Exactly solvable pieces for the SU(3) Heisenberg model on a bond-depleted triangular lattice, J = (2/3, 1, 1, 1/4)

SU(3) spins, each with three colours, sit on an infinite triangular lattice with 4/15 of its bonds removed. Its 2D cell has five sites (A1, A2, B, C1, C2), and B(1,0) is B shifted by (1,0) cells. Each cell's eleven bonds form four symmetry classes:
class 1, J₁ = 2/3: A1–B, A1–B(1,0), A2–B, A2–B(1,0) (making one-dimensional strands)
class 2, J₂ = 1: A1–C1, A1–C1(1,0), A2–C2(0,−1), A2–C2(1,−1) (making chains)
class 3, J₃ = 1: C1–C2, C1–C2(−1,0) (making chains)
class 4, J₄ = 1/4: A1–A2 (making dimers)
H = Σ J Pᵢⱼ counts each bond once, and Pᵢⱼ swaps two sites' colours. Bound the ground-state energy per site, e.

Decimal bounds are rounded outwards (lower ones down, upper ones up). Gaps and percentages come from the printed numbers.

Let pₖ be the mean of ⟨P⟩ over class k. The classes have 4/5, 4/5, 2/5 and 1/5 bonds per site, so e = (8/15)p₁ + (4/5)p₂ + (2/5)p₃ + (1/20)p₄. An operator inequality on a small piece, averaged over its symmetry copies, constrains p₁, p₂, p₃ and p₄ in any state. Minimizing e under such constraints gives a lower bound. A piece's sites are numbered as listed. The sum C of all swaps within a set equals Σ (column − row) over the boxes of its Young diagram, which has at most three rows, and subsets' diagrams combine by the Littlewood–Richardson rule. Diagrams are given by row lengths, in the order of the C terms.

Single bonds allow −1 ≤ p₁, p₂, p₃, p₄ ≤ 1, so e ≥ −107/60, with the optimum p = (−1, −1, −1, −1).

Stars.
(a) On the four-arm star {B, A1, A2, A1(−1,0), A2(−1,0)}, P₁₂+P₁₃+P₁₄+P₁₅ = C(1…5) − C(2…5) has minimum −2, at [2,2,1] [2,2] (C = −2, 0) and [3,1,1] [3,1] (C = 0, 2), and next −1, at [4,1] [4] (C = 5, 6). Its four bonds of class 1 give 4p₁ ≥ −2, which the last optimum's −4 violates.
(b) The four-arm star {A1, B, C1, B(1,0), C1(1,0)} has the levels of (a). Its bonds 1–2, 1–4 (class 1) and 1–3, 1–5 (class 2) give 2p₁ + 2p₂ ≥ −2, which the last optimum's −4 violates.
(c) The four-arm star {C1, A1, C2, A1(−1,0), C2(−1,0)} has the levels of (a). Its bonds 1–2, 1–4 (class 2) and 1–3, 1–5 (class 3) give 2p₂ + 2p₃ ≥ −2, which the last optimum's −4 violates.
(d) On the five-arm star {A1, A2, B, C1, B(1,0), C1(1,0)}, P₁₂+P₁₃+P₁₄+P₁₅+P₁₆ = C(1…6) − C(2…6) has minimum −2, at [3,2,1] [3,2] (C = 0, 2) and [4,1,1] [4,1] (C = 3, 5), and next −1, for example at [2³] [2,2,1] (C = −3, −2). Its bonds 1–3, 1–5 (class 1), 1–4, 1–6 (class 2) and 1–2 (class 4) give 2p₁ + 2p₂ + p₄ ≥ −2, which the last optimum's −5 violates.
By (a), (b), (c) and (d), e = (1/30)(4p₁) + (3/20)(2p₁ + 2p₂) + (1/5)(2p₂ + 2p₃) + (1/20)(2p₁ + 2p₂ + p₄) ≥ −1/15 − 3/10 − 2/5 − 1/10 = −13/15, now at p = (−1/2, −1/2, −1/2, 0).

Simplices gain nothing, as p = (−1/2, −1/2, −1/2, 0) still satisfies the one inequality kept for these pieces: 2p₁ + p₄ ≥ −3, from equal weights on the triangle {A1, A2, B}.

Complete multipartite pieces.
(e) On the square {A1, A2, B, B(1,0)} (opposite corners first), P₁₃+P₁₄+P₂₃+P₂₄ = C(1…4) − C(3,4) − C(1,2) has minimum −2, at [2,1,1] [2] [1,1] (C = −2, 1, −1) and [2,2] [2] [2] (C = 0, 1, 1), up to swapping like groups of sites, and next 0, for example at [2,1,1] [1,1] [1,1] (C = −2, −1, −1). Its four bonds of class 1 give 4p₁ ≥ −2, which the last optimum's −2 just meets.
They gain nothing, as p = (−1/2, −1/2, −1/2, 0) still satisfies all 3 inequalities kept for these pieces. The others are 2p₂ + 2p₃ ≥ −2, from equal weights on the square {A1, C2, C1, C1(1,0)} (opposite corners first); and 2p₁ + 2p₂ ≥ −2, from equal weights on the square {A1, A1(1,0), B(1,0), C1(1,0)} (opposite corners first).

Pieces with weighted inner bonds gain nothing, as p = (−1/2, −1/2, −1/2, 0) still satisfies all 20 inequalities kept for these pieces, which aren't listed here.

Trial states give upper bounds.
A group of n sites, antisymmetrized in n colours, has P = −1 inside. Between groups of n and m sites with s colours in common, ⟨P⟩ = s/(nm).
Colour {A1, A1(1,0), C1(1,0)} with 1,2,3, {A2, B(1,0), C2(1,−1)} with 1,2,3, {B, C1, A1(−1,0)} with 1,2,3, {C2, B(0,1), A2(−1,1)} with 1,2,3 and {A2(0,1), C2(1,0), C1(2,0)} with 1,2,3, and repeat by (2,−1) and (1,1). Then p₁ = (3 × (−1) + 9 × 1/3)/12 = 0, p₂ = (6 × (−1) + 6 × 1/3)/12 = −1/3, p₃ = (−1 + 5 × 1/3)/6 = 1/9 and p₄ = 1/3, so e ≤ −37/180 < −0.2055.
Random colours have e = 107/180, and the trial state gains 4/5 on that.

Each row keeps the pieces above it, except in the last column. Gaps run from the exact fractions above to the −37/180 of the trial state, relative to that gain.
pieces added | inequalities kept for these pieces (the strongest for each left side) | e ≥ | gap | e ≥ from these and single bonds
single bonds | 8 | −1.7834 | 197% | −1.7834
stars | 17 | −0.8667 | 83% | −0.8667
simplices | 1 | −0.8667 | 83% | −1.7834
complete multipartite pieces | 3 | −0.8667 | 83% | −0.9167
pieces with weighted inner bonds | 20 | −0.8667 | 83% | −1.4167
The last column also rests on:
  4p₁ + 2p₂ + p₄ ≥ −3, from weights 1 (1–2, 1–3, 1–4, 1–5, 1–6, 4–5, 4–6) on the 6-site piece {A1, C1, C1(1,0), A2, B, B(1,0)}
  for complete multipartite pieces, e = (1/20)p₄ + (1/30)(4p₁) + (1/5)(2p₂ + 2p₃) + (1/5)(2p₁ + 2p₂) ≥ −1/20 − 1/15 − 2/5 − 2/5 = −11/12
  for pieces with weighted inner bonds, e = (8/15)p₂ + (2/5)p₃ + (1/12)(−p₄) + (2/15)(4p₁ + 2p₂ + p₄) ≥ −8/15 − 2/5 − 1/12 − 2/5 = −17/12
Of the inequalities kept in all rows together, 32 aren't printed above, as no bound in the table needs them.

So −0.8667 ≤ e ≤ −0.2055. The trial state leaves slack 2 in (a), 4/3 in (b), 14/9 in (c) and 5/3 in (d). Multiplied by 1/30, 3/20, 1/5 and 1/20, that is 10%, 30%, 47% and 13% of the gap of 119/180. With e ≤ −37/180, single bonds and the lettered inequalities force p₁ ≥ −0.500; p₂ ≤ 0.639.

Varying J₄ alone needs no new inequality. The bound is then a broken line:
J₄ | optimal p | e ≥
0 to 1 | (−1/2, −1/2, −1/2, 0) | −13/15
1 to 2 | (−1/2, 0, −1, −1) | −2/3 − (1/5)J₄